Exact dimer ground states of a spin-(½, ½, 3/2, 3/2) chain with two dimers per cell

Each cell n ∈ ℤ has spins aₙ, bₙ, cₙ and dₙ of lengths ½, ½, 3/2 and 3/2 (ħ = 1), in that order. With Tₙ = aₙ + bₙ and Uₙ = cₙ + dₙ,

H = D + λV, D = Σₙ [0.5 Tₙ² + 0.5 Uₙ²], V = Σₙ [dₙ·Tₙ₊₁ − bₙ·Uₙ + bₙ₊₁·Uₙ].

Singlets on these dimers have energy 0. Bracket the range −λ₋ ≤ λ ≤ λ₊ in which no state is lower.

Bounds are rounded outwards (lower ones down, upper ones up), but values after ≈ are rounded to the nearest. Percentages come from the printed bounds.

If C is a spin, or a sum of spins, outside a dimer of total spin T, and has length at most ℓ, then −r T²/2 ≤ C·T ≤ ℓ T²/2, with r = 1 for ℓ = ½ and ℓ + 1 otherwise, the triplet being the worst case. H ≥ 0 as long as each dimer's term in D pays for its terms in λV.

For λ > 0, the terms of V, grouped by dimer, obey dₙ₋₁·Tₙ ≥ −(5/2) Tₙ²/2 and bₙ₊₁·Uₙ − bₙ·Uₙ ≥ −(1 + 1/2) Uₙ²/2, so λ₊ ≥ 2/5. H is also the sum of the translates of

0.5 T₂² + 0.5 U₁² + λ[d₁·T₂ − b₁·U₁ + b₂·U₁],

which on b₁…b₂ first turns negative at |λ| = 0.6577 for total spin ½, 0.5744 for 3/2, 1.0247 for 5/2 and 1.6802 for 7/2 (and no sooner for any other), so λ₊ ≥ 0.574.

Any state with ⟨λV⟩ < 0 wins once |λ| > ⟨D⟩/|⟨V⟩|. Trial states that gained little or nothing are left out. As a product state that repeats every cell, couple c₁ + b₂ (spin 2) with d₁ to total spin ½, pointing up, so that ⟨c₁·d₁⟩ = −27/8, ⟨d₁·b₂⟩ = −9/8, ⟨cᶻ₁⟩ = 3/4, ⟨bᶻ₂⟩ = 1/4 and ⟨dᶻ₁⟩ = −1/2; point a₁ up. Per cell this has ⟨D⟩ = 5/4 and ⟨V⟩ = −29/16, so λ₊ ≤ 20/29 ≈ 0.6897. The best state of a finite run, with singlets elsewhere, gives λ₊ ≤ 0.6285 on c₁…b₂ (total spin 1), 0.6067 on a₁…b₂ (1) and 0.5926 on c₁…b₃ (1). Matrix-product states of bond dimension χ give λ₊ ≤ 1.0435/1.7647 ≤ 0.5914 (χ = 8) and 1.0456/1.7776 ≤ 0.5883 (χ = 16). Sharing each term among its copies in a cluster, equally or optimally, gives these lower bounds on λ₊:

best cluster tried of each length | equal shares | optimized | short of 0.5883 by | time
b₁…b₂ | 0.574 | 0.574 | 2.4% | 0.03 s
b₁…c₂ | 0.574 | 0.574 | 2.4% | 0.04 s
b₁…d₂ | 0.450 | 0.574 | 2.4% | 0.2 s
c₁…b₃ | 0.546 | 0.5784 | 1.7% | 0.7 s
b₁…b₃ | 0.574 | 0.5807 | 1.3% | 3 s

So 0.5807 ≤ λ₊ ≤ 0.5883. The lower bound comes from the row b₁…b₃, and the upper from the state with χ = 16, by separate certificates that are not printed.

For λ < 0, the terms of −V, grouped by dimer, obey −dₙ₋₁·Tₙ ≥ −(3/2) Tₙ²/2 and bₙ·Uₙ − bₙ₊₁·Uₙ ≥ −(1 + 1/2) Uₙ²/2, so λ₋ ≥ 2/3. H is also the sum of the translates of

0.5 T₂² + 0.5 U₁² + λ[d₁·T₂ − b₁·U₁ + b₂·U₁],

which on b₁…b₂ first turns negative at |λ| = 0.7158 for total spin ½, 0.8073 for 3/2, 1.0936 for 5/2 and 1.4163 for 7/2 (and no sooner for any other), so λ₋ ≥ 0.715.

As a product state that repeats every two cells, couple d₁ + a₂ (spin 2) with c₁ to total spin ½, pointing down, so that ⟨c₁·d₁⟩ = −27/8, ⟨c₁·a₂⟩ = −9/8, ⟨dᶻ₁⟩ = −3/4, ⟨aᶻ₂⟩ = −1/4 and ⟨cᶻ₁⟩ = 1/2; likewise d₂ + a₃ with c₂, pointing up; point b₁ up and b₂ down. Per cell this has ⟨D⟩ = 5/4 and ⟨V⟩ = 11/8, so λ₋ ≤ 10/11 ≈ 0.9091. Finite runs give λ₋ ≤ 0.8839 on a₁…b₂ (total spin 1) and 0.8149 on c₁…b₃ (1). Matrix-product states give λ₋ ≤ 1.2470/1.6242 ≤ 0.7678 (χ = 8), 1.0966/1.4448 ≤ 0.759 (χ = 16) and 1.1251/1.4847 ≤ 0.7578 (χ = 32). Clusters give these lower bounds on λ₋:

best cluster tried of each length | equal shares | optimized | short of 0.7578 by | time
b₁…b₂ | 0.715 | 0.715 | 5.6% | 0.03 s
a₁…b₂ | 0.577 | 0.723 | 4.6% | 0.04 s
d₁…b₃ | 0.666 | 0.733 | 3.3% | 0.07 s
c₁…b₃ | 0.607 | 0.735 | 3.0% | 0.6 s
b₁…b₃ | 0.715 | 0.745 | 1.7% | 3 s

So 0.745 ≤ λ₋ ≤ 0.7578. The lower bound comes from the row b₁…b₃, and the upper from the state with χ = 32, by separate certificates that are not printed.